Bounds on the magnetization curve of the spin-1/2 Heisenberg antiferromagnet on the square-octagon lattice with centred squares, J = (1, 1, 1)

Spins 1/2 sit on the infinite square-octagon lattice with centred squares. Its 2D cell has five sites (A1 to A4, B), and A3(0,−1) is A3 shifted by (0,−1) cells. Each cell's ten bonds form three symmetry classes:
class 1, J₁ = 1: A1–A2, A1–A4, A2–A3, A3–A4 (making squares)
class 2, J₂ = 1: A1–A3(0,−1), A2–A4(1,0) (making dimers)
class 3, J₃ = 1: A1–B, A2–B, A3–B, A4–B (spokes, making four-arm stars)
H = Σ J Sᵢ·Sⱼ − h Σ Sᶻᵢ counts each bond once, with ħ = 1. Bound the ground-state energy per site e at every h ≥ 0, and the field h* at which all spins become polarized.

Decimal bounds and ranges are rounded outwards (lower ends down, upper ends up), the cone's coefficient of sin²θ up and its highest h down. Gaps come from the rounded bounds.

Let c₁, c₂, c₃ be the mean of ⟨S·S⟩ over each class, and m that of ⟨Sᶻ⟩, which by site letter is m = (4/5)m(A) + (1/5)m(B). Then e = (4/5)c₁ + (2/5)c₂ + (4/5)c₃ − hm. A piece with total spin T has Tᶻ ≤ T, so any rising line under its levels, plotted against T, is an operator inequality in Tᶻ. Averaged over the piece's symmetry copies, it holds for these means in any state. S₁, S₂, … are a piece's spins as listed, and a sum of spins shares its letter with its quantum number.

The bond A1–A2 has levels −3/4, 1/4 at T = 0, 1, so c₁ ≥ max[−3/4, 2m(A) − 3/4].
The bond A1–A3(0,−1) likewise gives c₂ ≥ max[−3/4, 2m(A) − 3/4].
The bond A1–B likewise gives c₃ ≥ max[−3/4, m(A) + m(B) − 3/4].
(a) On the square pyramid {B, A1, A3, A2, A4}, K = S₂+S₃, L = S₄+S₅ and T = S₁+K+L give S₁·K + S₁·L + K·L = (1/2)T(T+1) − (1/2)L(L+1) − (1/2)K(K+1) − 3/8. Its lowest level for each T is −2, −1/2, 2 at T = 1/2, 3/2, 5/2, and Tᶻ averages to 4m(A) + m(B). So
  4c₁ + 4c₃ ≥ max[−2, 6m(A) + (3/2)m(B) − 11/4, 10m(A) + (5/2)m(B) − 17/4].
(b) On the 5-site piece {A1, A3(0,−1), B, A2, A4}, K = S₄+S₅, L = S₃+K, M = S₂+L and T = S₁+M give 3S₁·M + S₃·K = (3/2)T(T+1) − (3/2)M(M+1) + (1/2)L(L+1) − (1/2)K(K+1) − 3/2. Its lowest level for each T is −4, −4, 7/2 at T = 1/2, 3/2, 5/2, and Tᶻ averages to 4m(A) + m(B). So
  6c₁ + 3c₂ + 5c₃ ≥ max[−4, 30m(A) + (15/2)m(B) − 61/4].

Minimizing e under these, with c₁ ≤ 1/4, c₂ ≤ 1/4, c₃ ≤ 1/4, |m(A)| ≤ 1/2 and |m(B)| ≤ 1/2, gives a broken line:
h | optimal c₁, c₂, c₃ | optimal m(A), m(B) | e ≥
0 to 4/9 | 1/4, −7/12, −3/4 | 1/12, −1/12 | −19/30 − (1/20)h
4/9 to 17/18 | 1/12, −19/36, −7/12 | 1/9, 1/18 | −11/18 − (1/10)h
17/18 to 5/2 | −3/14, −17/28, −5/28 | 1/14, 1/2 | −39/70 − (11/70)h
5/2 to 7/2 | −1/8, −1/4, 0 | 1/4, 1/2 | −1/5 − (3/10)h
above 7/2 | 1/4, 1/4, 1/4 | 1/2, 1/2 | 1/2 − (1/2)h
As e is concave in h, and its slope is at least −1/2, only the corners need proof, each by a positive combination of the inequalities:
  h = 0: e = (2/15)c₃ + (2/15)(6c₁ + 3c₂ + 5c₃) ≥ −1/10 − 8/15 = −19/30
  h = 4/9: e = (2/15)(c₂ − 2m(A)) + (4/45)(c₃ − m(A) − m(B)) + (4/15)(c₁ + c₃) + (4/45)(6c₁ + 3c₂ + 5c₃) ≥ −1/10 − 1/15 − 2/15 − 16/45 = −59/90
  h = 17/18: e = (2/15)(c₂ − 2m(A)) + (4/45)(c₃ − m(A) − m(B)) + (1/30)(8c₁ + 8c₃ − 12m(A) − 3m(B)) + (4/45)(6c₁ + 3c₂ + 5c₃) ≥ −1/10 − 1/15 − 11/60 − 16/45 = −127/180
  h = 5/2: e = (1/5)(−m(B)) + (2/5)(c₂ − 2m(A)) + (1/10)(8c₁ + 8c₃ − 12m(A) − 3m(B)) ≥ −1/10 − 3/10 − 11/20 = −19/20
  h = 7/2: e = (1/5)(−m(B)) + (2/5)(c₂ − 2m(A)) + (1/10)(8c₁ + 8c₃ − 20m(A) − 5m(B)) ≥ −1/10 − 3/10 − 17/20 = −5/4

Trial states give upper bounds. In the cone state the spins have azimuth 0° at A1, 150° at A2, 0° at A3, 150° at A4, 255° at B, advancing by 180° and 180° per cell along the axes, and one polar angle θ. So e ≤ −0.3249 sin²θ + (1/2) cos²θ − (1/2)h cos θ, which is least at cos θ ≈ 0.3031 h, up to 1.
State 1 has each class-1 square at its lowest level with T = Tᶻ = 0, and the other spins up: c₁ = −1/2, c₂ = 0, c₃ = 0 and m = 1/10, so e ≤ −2/5 − (1/10)h.
State 2 has each class-1 square at its lowest level with T = Tᶻ = 1, shared equally by its sites, and the other spins up: c₁ = −1/4, c₂ = 1/16, c₃ = 1/8 and m = 3/10, so e ≤ −3/40 − (3/10)h.
State 3 has all spins up: c₁ = 1/4, c₂ = 1/4, c₃ = 1/4 and m = 1/2, so e ≤ 1/2 − (1/2)h.

The pieces are added one at a time below. Gaps are relative to 0.400, the size of the trial energy at h = 0. The last column is what the inequalities allow once e is at most the trial energy, before that is rounded.
h | e ≥ from bonds | with (a) | with (b) | e ≤ | gap | m over its saturated value
0 | −1.500 | −0.700 | −0.634 | −0.400 (state 1) | 59% | ≤ 0.44
0.5 | −1.500 | −0.750 | −0.662 | −0.450 (state 1) | 53% | ≤ 0.50
1 | −1.500 | −0.800 | −0.715 | −0.500 (state 1) | 54% | ≤ 0.60
1.5 | −1.500 | −0.850 | −0.793 | −0.550 (state 1) | 61% | ≤ 0.70
2 | −1.500 | −0.900 | −0.872 | −0.675 (state 2) | 49% | 0.04 to 0.77
2.5 | −1.500 | −0.950 | −0.950 | −0.825 (state 2) | 31% | 0.16 to 0.85
3 | −1.500 | −1.100 | −1.100 | −1.006 (cone) | 24% | 0.29 to 0.98

Above h = 7/2 the lower bound equals the polarized state's energy, so h* ≤ 7/2 = 3.5. The cone is lower than that state up to h = 3.299. Small tilts εu, with u = 1, −1, 1, −1, 0 on A1, A2, A3, A4, B and reversed with each step along the first or second axis, do better. As Σ(uᵢ − uⱼ)² is 16, 8 and 4 by class, they change a cell's energy by ε²/2 times hΣSᵢuᵢ² − ΣJSᵢSⱼ(uᵢ − uⱼ)² = 2h − 7, which is negative for h < 7/2. So h* = 7/2 exactly.